Necessary and sufficient conditions for the screened Coulomb potential of a 1s cloud to bind in two dimensions

In the continuum in two dimensions, H = −∇² − g v(r) (ħ = 1, mass ½), with v(r) = (1 + 1/r)e^(−2r). For angular momenta m = 1, 2, 3, 4, 5, 6 and 12, bound the coupling at which the first bound state appears.

Bounds and their coefficients are rounded outwards (lower bounds down, sufficient couplings up). The table of lower bounds and the errors come from the printed numbers.

With t = ln r and λ = m, a sector binds exactly when some w(t), which stands for the radial function, has ∫(w′² + λ²w²) dt < g∫q w² dt, where q = r²v. Hölder's inequality and the sharp Sobolev inequality on the line then require g^p I(p) ≥ C(2λ)^(2p−1), with I(p) = ∫q^p dt and C = p^p Γ(p)²/((p − 1)^(p−1) Γ(2p)) (Glaser–Martin–Grosse–Thirring). p = 1 is Bargmann's condition.

I(1) = ∫ r(1/r + 1)e^(−2r) dr = 3/4 = 0.75, so g ≥ 8λ/3
I(5/4) = ∫ r^(3/2) (1/r + 1)^(5/4) e^(−5r/2) dr ≈ 0.484714, so g ≥ 4.6022λ^(6/5)
I(3/2) = ∫ r²(1/r + 1)^(3/2) e^(−3r) dr ≈ 0.321578, so g ≥ 5.4407λ^(4/3)
I(2) = ∫ r³(1/r + 1)²e^(−4r) dr = 19/128 ≈ 0.148437, so g ≥ 5.9941λ^(3/2)
I(3) = ∫ r⁵(1/r + 1)³e^(−6r) dr = 17/486 ≈ 0.0349794, so g ≥ 5.9043λ^(5/3)
I(4) = ∫ r⁷(1/r + 1)⁴e^(−8r) dr = 9243/1048576 ≈ 0.00881481, so g ≥ 5.5999λ^(7/4)
I(6) = ∫ r¹¹(1/r + 1)⁶e^(−12r) dr = 264245/429981696 ≈ 0.000614549, so g ≥ 5.1168λ^(11/6)
p → ∞ is Hardy's bound. q peaks at r ≈ 0.707, where dq/dr = (1 − 2r²)e^(−2r) vanishes, and q ≤ 0.29347 gives g ≥ 3.4075λ².

The resulting lower bounds on g are:
m | p = 1 | 5/4 | 3/2 | 2 | 3 | 4 | 6 | ∞
1 | 2.66 | 4.60 | 5.44 | 5.994 | 5.90 | 5.59 | 5.11 | 3.40
2 | 5.33 | 10.5 | 13.7 | 16.9 | 18.74 | 18.83 | 18.23 | 13.6
3 | 8.00 | 17.1 | 23.5 | 31.1 | 36.8 | 38.29 | 38.34 | 30.6
4 | 10.6 | 24.2 | 34.5 | 47.9 | 59.5 | 63.3 | 64.97 | 54.5
5 | 13.3 | 31.7 | 46.5 | 67.0 | 86.3 | 93.6 | 97.82 | 85.1
6 | 16.0 | 39.5 | 59.3 | 88.0 | 116 | 128.8 | 136.6 | 122
12 | 32.0 | 90.7 | 149 | 249 | 371 | 433 | 486 | 490

Any trial w gives a sufficient coupling, the left side's integral over the right's. Calogero's has a kink at r = R, and the Sobolev optimizers are smooth.
m = 1: min(r/R, R/r) with R = 0.63 gives 2/0.24280, or 8.24. sech(ln(r/0.58)) gives (8/3)/0.435092, or 6.129.
m = 2: min(r/R, R/r)² with R = 0.67 gives 4/0.13772, or 29.1. sech³(2 ln(r/0.6)/3) gives (256/35)/0.384287, or 19.034.
m = 3: min(r/R, R/r)³ with R = 0.7 gives 6/0.094875, or 63.3. sech³(ln(r/0.65)) gives (384/35)/0.282745, or 38.81.
m = 4: min(r/R, R/r)⁴ with R = 0.69 gives 8/0.072082, or 111.0. sech⁵(4 ln(r/0.65)/5) gives (4096/231)/0.272217, or 65.138.
m = 5: min(r/R, R/r)⁵ with R = 0.69 gives 10/0.058020, or 172.4. sech⁸(5 ln(r/0.65)/8) gives (65536/2431)/0.273156, or 98.70.
m = 6: min(r/R, R/r)⁶ with R = 0.71 gives 12/0.048518, or 248. sech⁸(3 ln(r/0.67)/4) gives (393216/12155)/0.233517, or 138.535.
m = 12: min(r/R, R/r)¹² with R = 0.71 gives 24/0.024406, or 984. sech⁸(3 ln(r/0.7)/2) gives (786432/12155)/0.122428, or 528.5.

A validated node count gives the true thresholds, and relative errors are measured from the middle of its interval. The table has them for the better upper bound and for the best finite p above. Its last columns share out the latter's loss, unless that is negligible, between the two inequalities, in the true state (uncertified).
m | between | upper bound's error | p | its error | Hölder's share | Sobolev's
1 | 6.0899 and 6.0900 | 0.64% | 2 | 1.6% | 71% | 29%
2 | 18.9580 and 18.9581 | 0.40% | 4 | 0.68% | 66% | 34%
3 | 38.621 and 38.622 | 0.49% | 6 | 0.73% | 58% | 42%
4 | 65.0918 and 65.0919 | 0.071% | 6 | 0.19% | 71% | 29%
5 | 98.373 and 98.374 | 0.33% | 6 | 0.56% | 59% | 41%
6 | 138.4684 and 138.4685 | 0.048% | 6 | 1.3% | 56% | 44%
12 | 522.13 and 522.14 | 1.2% | 6 | 6.9% | 53% | 47%